Delsarte–Yudin and Cohn–Woo three-point bounds for 31 particles on the sphere S⁸ with the Riesz repulsion 1/r^(3/2)

N = 31 classical particles lie on the unit sphere in ℝ⁹, and r is the chord between two. The energy E sums 1/r^(3/2) over all 465 pairs, and E₀ is its minimum.

Bounds are rounded outwards (lower ones down, upper ones up). The percentages that pairs and triples leave or close come from the printed bounds.

With t = x·y = 1 − r²/2, a pair has f(t) = 1/(2 − 2t)^(3/4). The zonal polynomials of S⁸ are P₁ = t, P₂ = (9t² − 1)/8, P₃ = (11t³ − 3t)/8, P₄ = (143t⁴ − 66t² + 3)/80, … By the addition theorem, each structure factor S_k = 1 + (2/31) Σ_pairs P_k(t) is a sum of squares. For h = Σ c_k P_k,
E = 480.5 c₀ − 15.5 h(1) + Σ_pairs (f − h) + 15.5 Σ_(k≥1) c_k S_k,
so E₀ ≥ 480.5 c₀ − 15.5 h(1) if h ≤ f and c₁, c₂, … ≥ 0.

Where should h touch f? The uniform moments are ⟨t^j⟩ = 0, 1/9, 0, 1/33, … If S₁ to S_m vanished, a particle's 30 partners would have Σ t^j = 31⟨t^j⟩ − 1 = −1, 22/9, −1, −2/33, … up to j = m. Rule m, the Gauss or Radau quadrature for these sums, puts w partners at each root t of a polynomial. As f's derivatives are nonnegative, its Hermite interpolant there is an h ≤ f. Each has c_k ≥ 0, and proves E₀ ≥ 15.5 Σ w f. The last column is the rule's own 1 + Σ w P_(m+1)(t), which no real configuration can make negative. All entries are calculated from the unrounded t and w.
m | polynomial | t (w) | f(t) | lower bound | S_(m+1)
1 | 30t + 1 | −1/30 (30) | 0.5802 | 269.7 | −2.7
2 | (t + 1)(261t − 13) | −1 (2.38), 0.050 (27.62) | 0.3536, 0.6178 | 277.55 | −1.9
3 | 189t² + 72t − 13 | −0.515 (7.73), 0.134 (22.27) | 0.4355, 0.6622 | 280.755 | 1.1
At m = 4 the rule needs w = −13 at t = −1. Rule 3 has S₅ = 1.8, S₆ = 0.84, S₇ = 0.65, S₈ = 1.1, S₉ = 1.1, and nothing negative up to k = 16, so by duality those degrees add nothing.

For an explicit h of degree 3, round the nodes to −0.5, −0.5, 0.1, 0.1 (doubled where h is tangent). Calculated unrounded and shown to 7 decimals, f's divided differences are
order 0: 0.4386913, 0.4386913, 0.6434957, 0.6434957
order 1: 0.2193457, 0.3413405, 0.5362464
order 2: 0.2033248, 0.3248431
order 3: 0.2025305
h = 0.4386913 + 0.2193457(t + 0.5) + 0.2033248(t + 0.5)² + 0.2025305(t + 0.5)²(t − 0.1)
= 0.5941321 + 0.45305t + 0.3856022t² + 0.2025305t³
= 0.6369768 + 0.5082856 P₁ + 0.3427575 P₂ + 0.1472949 P₃.
Here f − h = (t + 0.5)²(t − 0.1)² f⁽⁴⁾(ξ)/24 ≥ 0, h(1) = 1.635315 and E₀ ≥ 280.71.

Could real particles follow rule 3? Call its shells A, B. The polynomials ℓ_a = Σ ℓ_ak P_k that are 1 on shell a and 0 on the others are 0.2062 − 1.5426 P₁, 0.7938 + 1.5426 P₁. Sums of their products would be uniform averages, so a pair in shell c, at t, would carry 31 Σ ℓ_ak ℓ_bk P_k(t)/n_k − ℓ_a(1)δ_bc − ℓ_b(1)δ_ac triangles with the other sides a and b, where n_k = 1, 9 counts harmonics. The table uses the unrounded t and ℓ.
ab on c | Gram determinant | count
AA on A | −0.067 | −0.227
AB on A | 0.523 | 6.955
BB on A | 0.681 | 15.317
AA on B | 0.523 | 2.413
AB on B | 0.681 | 5.315
BB on B | 0.951 | 15.957
The count is negative for AA on A. About one particle, each of its B partners would see others at azimuthal cosines −0.542 (×5.315), 0.118 (×15.957), so (from the unrounded values) their structure factors on S⁷ would start 0, 0, 0.26, 1.19, 1.66, 0.77.

For three distinct particles x, y, z let u = x·y, v = x·z, p = y·z − uv and q = (1 − u²)(1 − v²). The zonal polynomials of the azimuths about x become Q₀ = 1, Q₁ = p, Q₂ = (8p² − q)/7, Q₃ = (10p³ − 3pq)/7, Q₄ = (40p⁴ − 20p²q + q²)/21, Q₅ = (56p⁵ − 40p³q + 5pq²)/21, … Averaged over triples, M_k[i, j] = 29⟨u^i v^j Q_k⟩ + ⟨u^(i+j) (1 − u²)^k⟩ is positive semidefinite, by the same addition theorem, and the Gram determinant requires q ≥ p². A semidefinite program adds this up to total degree D, and interval arithmetic verifies its bound.
D | moments | nearest shells t (w) with w > 0.06, uncertified | lower bound | seconds
6 | 22 | −0.51 (7.6), −0.05 (0.7), 0.14 (21.6) | 280.785 | 0.1
8 | 40 | −0.55 (6), −0.3 (2.2), 0.13 (21.5), 0.37 (0.3) | 280.905 | 0.4
10 | 66 | −0.69 (0.5), −0.52 (6.4), −0.01 (6.2), 0.16 (16.8), 0.37 (0.1) | 280.932 | 0.4
12 | 101 | −0.73 (0.3), −0.53 (6.3), −0.24 (1.1), 0.05 (9.2), 0.18 (13) | 280.944 | 2.4
14 | 146 | …, −0.59 (2.9), −0.46 (4.3), 0.01 (6.3), 0.16 (16.2), 0.32 (0.2) | 280.948 | 7.8
16 | 203 | …, −0.48 (5), −0.1 (1.7), 0.07 (7.9), 0.17 (13.2), 0.32 (0.2) | 280.956 | 34

The best of 1000 numerical descents has, numerically, 6 kinds of site (12 + 8 + 4 + 4 + 2 + 1), with t from −0.782 to 0.235. Its verified energy gives 280.956 ≤ E₀ ≤ 281.119. Random positions average 304.70, so the correlation energy (the amount that the upper bound saves) is 23.58. Pairs alone leave 1.5% of the correlation energy. Triples close 8.2% of that at D = 6, 41.2% at D = 8, 48.6% at D = 10, 51.9% at D = 12, 53.0% at D = 14 and 55.2% at D = 16, leaving 0.69%.

At D = 8 the gain over pairs (uncertified) falls to 51% without M₀, 25% without M₁ and 54% without M₂. It stays above 95% without any one of q ≥ p², M₃ and M₄. At D = 16, S₁ to S₅ are 0, 0.0021, 0.0059, 1.2, 1.6 in the relaxed optimum (where 0 means under 10⁻⁴) and 4.9×10⁻⁷, 0.0071, 0.044, 1.2, 1.5 in the trial. On the trial, the certificate's slack comes from penalized triangles (42%), M₃ (20%), M₂ (19%), M₁ (14%) and smaller terms (5%). No pair's slack can exceed the gap, so interval bounds on it show that a ground state has every r ≥ 0.34.